Ground-state conditions on ⟨ZZ⟩ for the transverse-field Ising ferromagnet on a bond-depleted dice lattice, J = (−1, −1, −0.6, −0.2), h = 2

Spins 1/2 with Pauli matrices X, Y, Z sit on an infinite dice lattice with 2/9 of its bonds removed. Its 2D cell has nine sites (A1, A2, B1, B2, C1 to C4, D), and C2(1,−1) is C2 shifted by (1,−1) cells. Each cell's 14 bonds form four symmetry classes:
class 1, J₁ = −1: A1–B1, A1–B2, A2–B1, A2–B2 (making squares)
class 2, J₂ = −1: A1–C2(1,−1), A1–C3(0,−1), A2–C1(−1,1), A2–C4(0,1) (making three-site paths)
class 3, J₃ = −0.6: A1–C1, A1–C4, A2–C2, A2–C3 (making three-site paths)
class 4, J₄ = −0.2: B1–D(1,0), B2–D (making three-site paths)
H = Σ J ZᵢZⱼ − h Σ Xᵢ counts each bond once, with h = 2. Bound z₁, the mean of ⟨ZZ⟩ over the class-1 bonds, from both sides, for every periodic state that has the least energy per site, e.

Bounds and ranges are rounded outwards (lower ends down, upper ends up). Widths and percentages come from the printed numbers.

Let z₁, z₂, z₃, z₄ be the means of ⟨ZZ⟩ over each class and x(A), x(B), x(C), x(D) those of ⟨X⟩ over each letter's sites. Then e = −(4/9)z₁ − (4/9)z₂ − (4/15)z₃ − (2/45)z₄ − (4/9)x(A) − (4/9)x(B) − (8/9)x(C) − (2/9)x(D). A ground state is stationary, ⟨[H, O]⟩ = 0 for any local O. It is also stable, ⟨P†[H, P]⟩ ≥ 0, as no local operator P can lower its energy (Bratteli–Kishimoto–Robinson). Both conditions are linear in the state, so they survive averaging over symmetries.

Call A1 site 0 and its neighbours B1, B2, C3(0,−1), C2(1,−1), C1, C4 sites 1 to 6. Then
  [H, Z₀]/2i = 2Y₀
  [H, Y₀]/2i = −2Z₀ + X₀Z₁ + X₀Z₂ + X₀Z₃ + X₀Z₄ + 0.6 X₀Z₅ + 0.6 X₀Z₆
For P = aZ₀ + ibY₀, stability reads a²(2x(A)) + 2ab(2) + b²(2x(A) + 2z₁ + 2z₂ + 1.2 z₃) ≥ 0 for all real a and b. So x(A) > 0 and, since |⟨ZZ⟩| ≤ 1, the determinant gives 2x(A)² + 5.2 x(A) ≥ 2. That alone proves x(A) ≥ 0.340.
Stationarity of Y₀Z₁, with equivalent strings merged, is
  x(A) + 2⟨Y₀Y₁⟩ − 2z₁ + ⟨X₀Z₁Z₂⟩ + ⟨X₀Z₁Z₃⟩ + ⟨X₀Z₁Z₄⟩ + 0.6 ⟨X₀Z₁Z₅⟩ + 0.6 ⟨X₀Z₁Z₆⟩ = 0.

Any state bounds e from above. These repeat a unit along the given cell vectors, perhaps with commuting or disjoint gates on top, so that interval arithmetic can evaluate them on the infinite lattice.
optimized unit | repeated by | e ≤
nine unentangled spins | (1,0) (0,1) | −2.1166
nine spins with 14 commuting gates exp(−iθSᶻSᶻ), one a bond, in local axes | (1,0) (0,1) | −2.1428
one 16-site and two 1-site clusters | (1,0) (1,−2) | −2.1430
one 16-site and two 1-site clusters joined by three 4-site and two 2-site gates | (1,0) (1,−2) | −2.1503

The matrix ⟨P†Q⟩ over any list of operators is positive semidefinite in every state. A ground state averaged over symmetries keeps its energy, so entries can be equated under translations and 4 point operations, and many vanish or coincide by spin symmetries and time reversal. Optimizing over the remaining entries, or moments, is a semidefinite program, whose dual certificate is verified in interval arithmetic. Lists are centred on A1, B1, C1 and D, with 1 included, and reach is the sum of an operator's sites' distances from the centre, in bonds. This positivity uses X, Y, Z to reach 3 (78+63+60+75); H's own bond strings to reach 3 (14+14+12+6); other Pauli strings on bonds to reach 1 (48+24+16+16). Stability uses X, Y, Z to reach 1 (21+12+9+9); bond strings to reach 1 (54+27+18+18). The equations come from those short products O of two listed operators whose commutator needs no new moment. Each row minimizes and maximizes z₁, and also e where no trial energy is assumed.
row | constraints | moments | equations | z₁ | width, of the possible 2 | e | seconds for z₁
1 | positivity, and e at most the unentangled state's | 1169 | 0 | 0.087 to 0.766 | 34% | ≥ −2.1673 | 2
2 | positivity, and e at most the best trial state's | 1169 | 0 | 0.232 to 0.643 | 21% | ≥ −2.1673 | 2
3 | positivity and stationarity, with no trial state | 1169 | 54 | −0.803 to 0.803 | 80% | −2.1665 to 2.1665 | 2
4 | row 3, and stability for P on one site | 1169 | 54 | 0.114 to 0.580 | 23% | −2.1665 to −2.0136 | 2
5 | row 3, and stability for sums of one-site operators | 1169 | 54 | 0.176 to 0.560 | 19% | −2.1665 to −2.0817 | 3
6 | row 5, with bond strings in those sums | 1456 | 127 | 0.255 to 0.499 | 12% | −2.1662 to −2.1254 | 6
7 | row 6 without stationarity | 1456 | 0 | 0.216 to 0.514 | 15% | −2.1671 to −2.1228 | 5
8 | row 6, and e at most the best trial state's | 1456 | 127 | 0.297 to 0.499 | 10% | ≥ −2.1662 | 7
9 | row 8 with longer lists | 3466 | 346 | 0.309 to 0.484 | 8.8% | ≥ −2.1640 | 71

Row 9 takes H's own bond strings to reach 5 (28+25+24+26); other Pauli strings on bonds to reach 3 (112+112+96+48) for positivity and X, Y, Z to reach 2 (36+42+36+21) for stability. The trial energy alone (row 2) leaves a window of 0.411, stability and stationarity alone (row 6) leave 0.244, and together (row 8) they leave 0.202. With no wavefunction at all, the conditions prove e ≤ −2.1254, which beats the unentangled state but not the best one.

The rows' certificates aren't printed. Row 9 gives the best lower bound on e, and a trial state the best upper one. So −2.1640 ≤ e ≤ −2.1503, which is 0.0337 to 0.0474 below the unentangled state's −2.1166. Quantum Monte Carlo on 900 sites at temperature 1/10 gives an uncertified −2.1540 ± 0.0005, 73% of the way from the lower bound to the upper.
The result is 0.309 ≤ z₁ ≤ 0.484, from row 9. The unentangled state has 0.544, which is ruled out, and the best trial state has 0.428. Row 8 also bounds other symmetry-averaged means:
mean | proved range
z₂ | 0.285 to 0.443
z₃ | 0.188 to 0.411
z₄ | 0.042 to 0.098
ZZ on A1–A2 (2 steps apart) | 0.152 to 0.578
ZZ on A1–D (2 steps apart) | 0.014 to 0.091
ZZ on A1–C2 (3 steps apart) | −0.011 to 0.386

At other fields, row 6 needs no trial state to give:
h | z₁ | e | width of e's range, relative to its lower end
0.5 | 0.012 to 0.968 | −1.2794 to −0.7194 | 44%
1 | 0.084 to 0.871 | −1.4818 to −1.1862 | 20%
1.5 | 0.229 to 0.713 | −1.7809 to −1.6518 | 7.2%
2.5 | 0.217 to 0.294 | −2.6173 to −2.6056 | 0.45%
3 | 0.180 to 0.201 | −3.0938 to −3.0902 | 0.12%
4 | 0.132 to 0.136 | −4.0683 to −4.0675 | 0.020%